Quantum Max Cut on a graph with 7 vertices and 13 edges

On 7 qubits, hᵢⱼ = (1 − SWAPᵢⱼ)/2 projects on a singlet. Bound the top eigenvalue λ of Σ hᵢⱼ over the 13 edges 1–2, 1–7, 2–3, 2–6, 2–7, 3–4, 3–5, 4–5, 4–6, 4–7, 5–6, 5–7, 6–7.

Bounds are rounded outwards (lower ones down, upper ones up). Percentages come from the printed bounds, and the share of λ that the matching achieves is rounded down.

Any state's score bounds λ from below. A maximum cut, {1,3,6,7} | {2,4,5}, misses 1–7, 4–5, 6–7, and scores 10/2 as a product state. Singlets on the matching 1–7, 3–5, 4–6 leave 1/4 on the other edges, and score 3 + 10/4 = 5.5.

From above, a star of d edges has Σh ≤ (d+1)/2, so the positive parts of 2⟨h⟩ − 1 form a fractional matching. Its dual, yᵢ + yⱼ ≥ 1 with y = 1/2 on every vertex, gives λ ≤ (13 + 3.5)/2 = 8.25.

Squares of Hermitian operators are nonnegative, and expand by h² = h and {hᵢⱼ, hᵢₖ} = (hᵢⱼ + hᵢₖ − hⱼₖ)/2. Images are under (4 5).
  (10 − 4h₁₂ − 5h₂₃ − 6h₂₆ − h₂₇)² = 100 − 40h₁₂ − 47.5h₂₃ − 54h₂₆ − 11.5h₂₇ − 10h₁₃ − 12h₁₆ − 2h₁₇ − 15h₃₆ − 2.5h₃₇ − 3h₆₇, weight 2
  (2 − (h₂₃ + h₃₄ + h₃₅))² = 4 − 2(h₂₃ + h₃₄ + h₃₅) − 0.5(h₂₄ + h₂₅ + h₄₅), weight 80
  (2 − (h₃₄ + h₄₅ + h₄₆ + h₄₇))² = 4 − 1.5(h₃₄ + h₄₅ + h₄₆ + h₄₇) − 0.5(h₃₅ + h₃₆ + h₃₇ + h₅₆ + h₅₇ + h₆₇), weight 48, 2 images
  (2 − (h₂₆ + h₄₆ + h₅₆ + h₆₇))² = 4 − 1.5(h₂₆ + h₄₆ + h₅₆ + h₆₇) − 0.5(h₂₄ + h₂₅ + h₂₇ + h₄₅ + h₄₇ + h₅₇), weight 96
  (8 − 3h₁₇ − h₂₇ − 4(h₄₇ + h₅₇) − 2h₆₇)² = 64 − 22.5h₁₇ − 8.5h₂₇ − 28(h₄₇ + h₅₇) − 16h₆₇ − 1.5h₁₂ − 6(h₁₄ + h₁₅) − 3h₁₆ − 2(h₂₄ + h₂₅) − h₂₆ − 8h₄₅ − 4(h₄₆ + h₅₆), weight 4
  (3 − 2(h₁₂ + h₁₇ + h₂₇))² = 9 − 6(h₁₂ + h₁₇ + h₂₇), weight 27
The weighted sum is ≥ 0, with constant 2×100 + 80×4 + 2×48×4 + 96×4 + 4×64 + 27×9 = 1787. Dropping non-edges, each coefficient of −h should reach 256:
  1–2: 2×40 + 4×1.5 + 27×6 = 248, short by 8
  1–7: 2×2 + 4×22.5 + 27×6 = 256
  2–3: 2×47.5 + 80×2 = 255, short by 1
  2–6: 2×54 + 96×1.5 + 4×1 = 256
  2–7: 2×11.5 + 96×0.5 + 4×8.5 + 27×6 = 267
  3–4, 3–5: 80×2 + 48×1.5 + 48×0.5 = 256
  4–5: 80×0.5 + 2×48×1.5 + 96×0.5 + 4×8 = 264
  4–6, 5–6: 48×1.5 + 48×0.5 + 96×1.5 + 4×4 = 256
  4–7, 5–7: 48×1.5 + 48×0.5 + 96×0.5 + 4×28 = 256
  6–7: 2×3 + 2×48×0.5 + 96×1.5 + 4×16 = 262
Since h ≤ 1, λ ≤ (1787 + 9)/256 < 7.0157.

Diagonalization certifies 6.61800 ≤ λ ≤ 6.61801. Measured from the lower end, the stars are 25% off and these squares 6.0%. At level k of a hierarchy, a semidefinite program finds the best sum of squares of degree-k polynomials in Paulis or swaps:
  Pauli level 1 (16 moments): λ ≤ 8.8146, 33% off
  swap level 1 (81 moments): λ ≤ 6.6900, 1.1% off
  Pauli level 2 (81 moments): λ ≤ 6.6279, 0.15% off
  swap level 2 (141 moments, 1 s): λ ≤ 6.61801, <0.001% off

Uncertified ⟨h⟩ at swap level 1 (in brackets, the top eigenstate), for one edge of each symmetry class: 0.48 (0.33) on 1–2, 0.48 (0.46) on 1–7, 0.64 (0.67) on 2–3, 0.69 (0.70) on 2–6, 0.43 (0.54) on 2–7, 0.65 (0.65) on 3–4, 0.06 (0.00) on 4–5, 0.61 (0.62) on 4–6, 0.63 (0.65) on 4–7, 0.12 (0.07) on 6–7. The relaxation puts 7.668 on the 21 pairs within {1…7}, where a total spin ≥ 1/2 allows (7 − 1)(7 + 3)/8 = 7.5. That constraint alone gives 6.6258, closing 89% of the gap.

Total spin 7/2 scores 0. For each lower total spin S, the top eigenvalue, and its bound from swap level 1 with ⟨hS²⟩ = S(S+1)⟨h⟩ imposed:
  S = 5/2, irrep [6,1], dimension 7 − 1 = 6: x/2 ≈ 3.243, where x⁴ − 17x³ + 101x² − 243x + 196 = 0; bound 3.244
  S = 3/2, irrep [5,2], dimension 21 − 7 = 14: 5.441; bound 5.455
  S = 1/2, irrep [4,3], dimension 35 − 21 = 14: 6.618; bound 6.625
Only S = 1/2 has a bound reaching λ.

By the printed squares alone, the matching achieves 5.5/7.0157 ≥ 78.3% of λ.